Ground-state phase diagram of the Ising model on the rectangular lattice

The infinite rectangular lattice consists of the integer points (x, y), with metric R² = x² + 2y². Each site has a spin σ = ±1, and H = Σ J σᵢσⱼ, counting each pair once, with couplings labelled by symmetry class.

class | R² | example | pairs per site
1 | 1 | (0,0) to (1,0) | 1
2 | 2 | (0,0) to (0,1) | 1
6 | 8 | (0,0) to (0,2) | 1
7 | 9 | (0,0) to (1,2) | 2

Bound the ground-state energy per site, E₀, for all real J₁, J₂, J₆ and J₇.

With spatial averages C = ⟨σᵢσⱼ⟩, the energy per site is E = J₁C₁ + J₂C₂ + J₆C₆ + 2J₇C₇. An inequality that holds in every state of a small cluster can be averaged over all the cluster's symmetry images. That makes it a linear constraint on these moments in any configuration, periodic or not. Below, a, b, c, … are the values on a cluster's sites, in order, and brackets give the classes of their pairs.

On the right triangle a (0,0), b (1,0), c (0,2) [ab in class 1; ac in 6; bc in 7], ⟨(b+c−a)²⟩ = 3 − 2C₁ − 2C₆ + 2C₇ ≥ 1, as the sum is odd, so L₁ = 1 − C₁ − C₆ + C₇ ≥ 0.
On the sites of L₁, (a−b+c)² ≥ 1 gives L₂ = 1 − C₁ + C₆ − C₇ ≥ 0.
On the straight row a (0,0), b (0,1), c (0,2) [ab, bc in 2; ac in 6], (a−b+c)² ≥ 1 gives L₃ = 1 − 2C₂ + C₆ ≥ 0.
On the sites of L₃, (a+b+c)² ≥ 1 gives L₄ = 1 + 2C₂ + C₆ ≥ 0.
On the sites of L₁, (a+b−c)² ≥ 1 gives L₅ = 1 + C₁ − C₆ − C₇ ≥ 0.
On the sites of L₁, (a+b+c)² ≥ 1 gives L₆ = 1 + C₁ + C₆ + C₇ ≥ 0.

These enclose a polytope with 6 vertices. As E is linear, its least value at a vertex bounds E₀ from below.

vertex | k with Lₖ = 0 | C₁ | C₂ | C₆ | C₇ | E
I | 1, 2, 3, 5 | 1 | 1 | 1 | 1 | J₁ + J₂ + J₆ + 2J₇
II | 1, 2, 4, 5 | 1 | −1 | 1 | 1 | J₁ − J₂ + J₆ + 2J₇
III | 1, 3, 5, 6 | −1 | 1 | 1 | −1 | J₂ + J₆ − J₁ − 2J₇
IV | 1, 4, 5, 6 | −1 | −1 | 1 | −1 | J₆ − J₁ − J₂ − 2J₇
V | 1, 2, 3, 4, 6 | 1 | 0 | −1 | −1 | J₁ − J₆ − 2J₇
VI | 2, 3, 4, 5, 6 | −1 | 0 | −1 | 1 | 2J₇ − J₁ − J₆

Periodic structures realize these:
I: σ = +1 everywhere.
II: σ = −1 only where y ≡ 0 mod 2 (2-site cell).
III: σ = −1 only where x ≡ 0 mod 2 (2-site cell).
IV: σ = −1 only where x + y ≡ 0 mod 2 (2-site cell).
V: σ = −1 only where y ≡ 0, 1 mod 4 (4-site cell).
VI: σ = −1 only where 2x + y ≡ 0, 1 mod 4 (4-site cell).

As all 6 are realized, the bound is always exact. A realized vertex is a ground state wherever no adjacent vertex (in brackets) is lower, for example:
IV: J₁ + 2J₇ ≥ 0 (II), J₂ ≥ 0 (III), 2J₁ + J₂ ≥ 2J₆ (V), J₂ + 4J₇ ≥ 2J₆ (VI).
V: J₂ + 2J₆ + 4J₇ ≥ 0 (I), 2J₆ + 4J₇ ≥ J₂ (II), J₂ + 2J₆ ≥ 2J₁ (III), 2J₆ ≥ 2J₁ + J₂ (IV), 2J₇ ≥ J₁ (VI).
VI: 2J₁ + J₂ + 2J₆ ≥ 0 (I), 2J₁ + 2J₆ ≥ J₂ (II), J₂ + 2J₆ ≥ 4J₇ (III), 2J₆ ≥ J₂ + 4J₇ (IV), J₁ ≥ 2J₇ (V).

The last table starts from the box in which each moment has its own range, and admits the Lₖ by cluster size. It counts the region's vertices and those that a structure realizes. The searches whose results were kept took 0.4 s.

inequalities | vertices | realized | relative volume
none | 16 | 4 | 6.00
up to 3 sites | 6 | 6 | 1.00